Consistent marginals for the spin-(3/2, ½) XX chain with a field along z and off-diagonal exchange

Each cell n ∈ ℤ has spins aₙ and bₙ of lengths 3/2 and ½ (ħ = 1), and

H = Σₙ [aˣₙbˣₙ + aʸₙbʸₙ + bˣₙaˣₙ₊₁ + bʸₙaʸₙ₊₁ − 0.75 (aᶻₙ + bᶻₙ) + 0.25 (aᶻₙbˣₙ + aˣₙbᶻₙ + bᶻₙaˣₙ₊₁ + bˣₙaᶻₙ₊₁)].

Bound the ground-state energy per cell, e, by requiring a cluster's density matrix to look translation invariant.

Gaps and percentages come from the printed, rounded numbers, unless stated otherwise.

On the consecutive sites a₁, b₁, a₂, b₂ (written a₁…b₂), sharing each term equally among its copies gives

K = (1/2) (aˣ₁bˣ₁ + aʸ₁bʸ₁ + aˣ₂bˣ₂ + aʸ₂bʸ₂) + bˣ₁aˣ₂ + bʸ₁aʸ₂ − (3/8) (aᶻ₁ + aᶻ₂ + bᶻ₁ + bᶻ₂) + (1/8) (aᶻ₁bˣ₁ + aˣ₁bᶻ₁ + aᶻ₂bˣ₂ + aˣ₂bᶻ₂) + (1/4) (bᶻ₁aˣ₂ + bˣ₁aᶻ₂),

whose translates add up to H. The lowest of the 64 levels of K is −2.3549. So e ≥ −2.3549 (bounds are verified and rounded outwards). Averaged over translations, the true state has the same reduced density matrix (marginal) on a₁b₁ and a₂b₂, and minimizing ⟨K⟩ under that condition raises the bound to −2.2579. To see what matters, each row below requires one more operator to have the same mean on all its copies in the cluster. Each was picked for its gain and simplicity, from up to 13 tried at that step.

operator | copies' means in the previous optimal density matrix | e ≥ | part of the full gain so far | lost if only this row is dropped (from unrounded values)
aᶻₙ | 1.32, 0.77 | −2.2900 | 67% | 6%
bᶻₙ | −0.04, 0.14 | −2.2736 | 84% | 22%
aˣₙ | 0.96, 0.83 | −2.2678 | 90% | 2%
bˣₙ | −0.377, −0.417 | −2.2641 | 94% | 9%
aˣₙbˣₙ + aʸₙbʸₙ | −0.650, −0.689 | −2.2587 | 99% | 6%

The multipliers of these conditions add terms that cancel between translates. Rounded, they give the certificate

K′ = 0.75 (aˣ₁bˣ₁ + aʸ₁bʸ₁) + 0.25 (aˣ₂bˣ₂ + aʸ₂bʸ₂) + bˣ₁aˣ₂ + bʸ₁aʸ₂ − 0.25 aᶻ₁ − 0.5 aᶻ₂ − 0.6 bᶻ₁ − 0.15 bᶻ₂ + 0.125 (aᶻ₁bˣ₁ + aˣ₁bᶻ₁) + 0.125 (aᶻ₂bˣ₂ + aˣ₂bᶻ₂) + 0.25 (bᶻ₁aˣ₂ + bˣ₁aᶻ₂) + 0.05 aˣ₁ − 0.05 aˣ₂ + 0.3 bˣ₁ − 0.3 bˣ₂.

The lowest of the 64 levels of K′ is −2.2591. So e ≥ −2.2591. The last row's −2.2587 uses the multipliers before rounding, and the full −2.2579 uses all the conditions, in separate certificates.

Matrix-product states of bond dimension χ give e ≤ −2.228 (χ = 2) and −2.2302 (χ = 4 to 32). The best product state found has −2.1260, so the correlation energy is about 0.1042. The table's three lower bounds impose no condition, equal means for the terms of H, and equal marginals. The gap from the third to −2.2302 is given relative to the correlation energy.

best cluster tried of each length | states | no condition | terms of H | marginals | gap | time
a₁b₁a₂ | 32 | −2.291 | −2.291 | −2.291 | 58% | 0.02 s
a₁…b₂ | 64 | −2.3549 | −2.267 | −2.2579 | 27% | 0.06 s
a₁…a₃ | 256 | −2.277 | −2.251 | −2.2389 | 8.3% | 2 s

Hence −2.2389 ≤ e ≤ −2.2302. The lower bound comes from the marginals on a₁…a₃, by a separate certificate that is not printed. On a₁…a₃, operators outside H close 58% of the gap left at −2.251.

uncertified mean | optimum on 4 spins | on 5 | trial state
aˣₙbˣₙ + aʸₙbʸₙ | −0.661 | −0.638 | −0.629
bˣₙaˣₙ₊₁ + bʸₙaʸₙ₊₁ | −0.661 | −0.638 | −0.629
aᶻₙ | 1.017 | 1.029 | 1.034
bᶻₙ | 0.007 | 0.005 | 0.002
aᶻₙbˣₙ + aˣₙbᶻₙ | −0.335 | −0.373 | −0.392
bᶻₙaˣₙ₊₁ + bˣₙaᶻₙ₊₁ | −0.335 | −0.373 | −0.392
aˣₙ | 0.819 | 0.926 | 0.967
bˣₙ | −0.377 | −0.421 | −0.441

The optimum has entropy under 0.01 bits on a₁…b₂ but 0.73 on a₁b₁, a drop that no translation-invariant state can have. On a₁…a₃ the drop is 0.46 bits.

With coefficient g on O = aᶻₙbˣₙ + aˣₙbᶻₙ + bᶻₙaˣₙ₊₁ + bˣₙaᶻₙ₊₁, equal marginals within a₁…a₃ and freshly optimized trial states with χ ≤ 16 give:

g | e ≥ | e ≤ | product state | gap | ⟨O⟩ at the optimum | in the trial state
0.125 | −2.159 | −2.143 | −2.015 | 13% | −0.530 | −0.602
0.25 | −2.2389 | −2.2302 | −2.1260 | 8.3% | −0.746 | −0.783
0.375 | −2.3428 | −2.3378 | −2.2578 | 6.3% | −0.911 | −0.932
0.5 | −2.4651 | −2.4622 | −2.4043 | 5.0% | −1.041 | −1.054
0.75 | −2.75042 | −2.74960 | −2.72485 | 3.3% | −1.227 | −1.231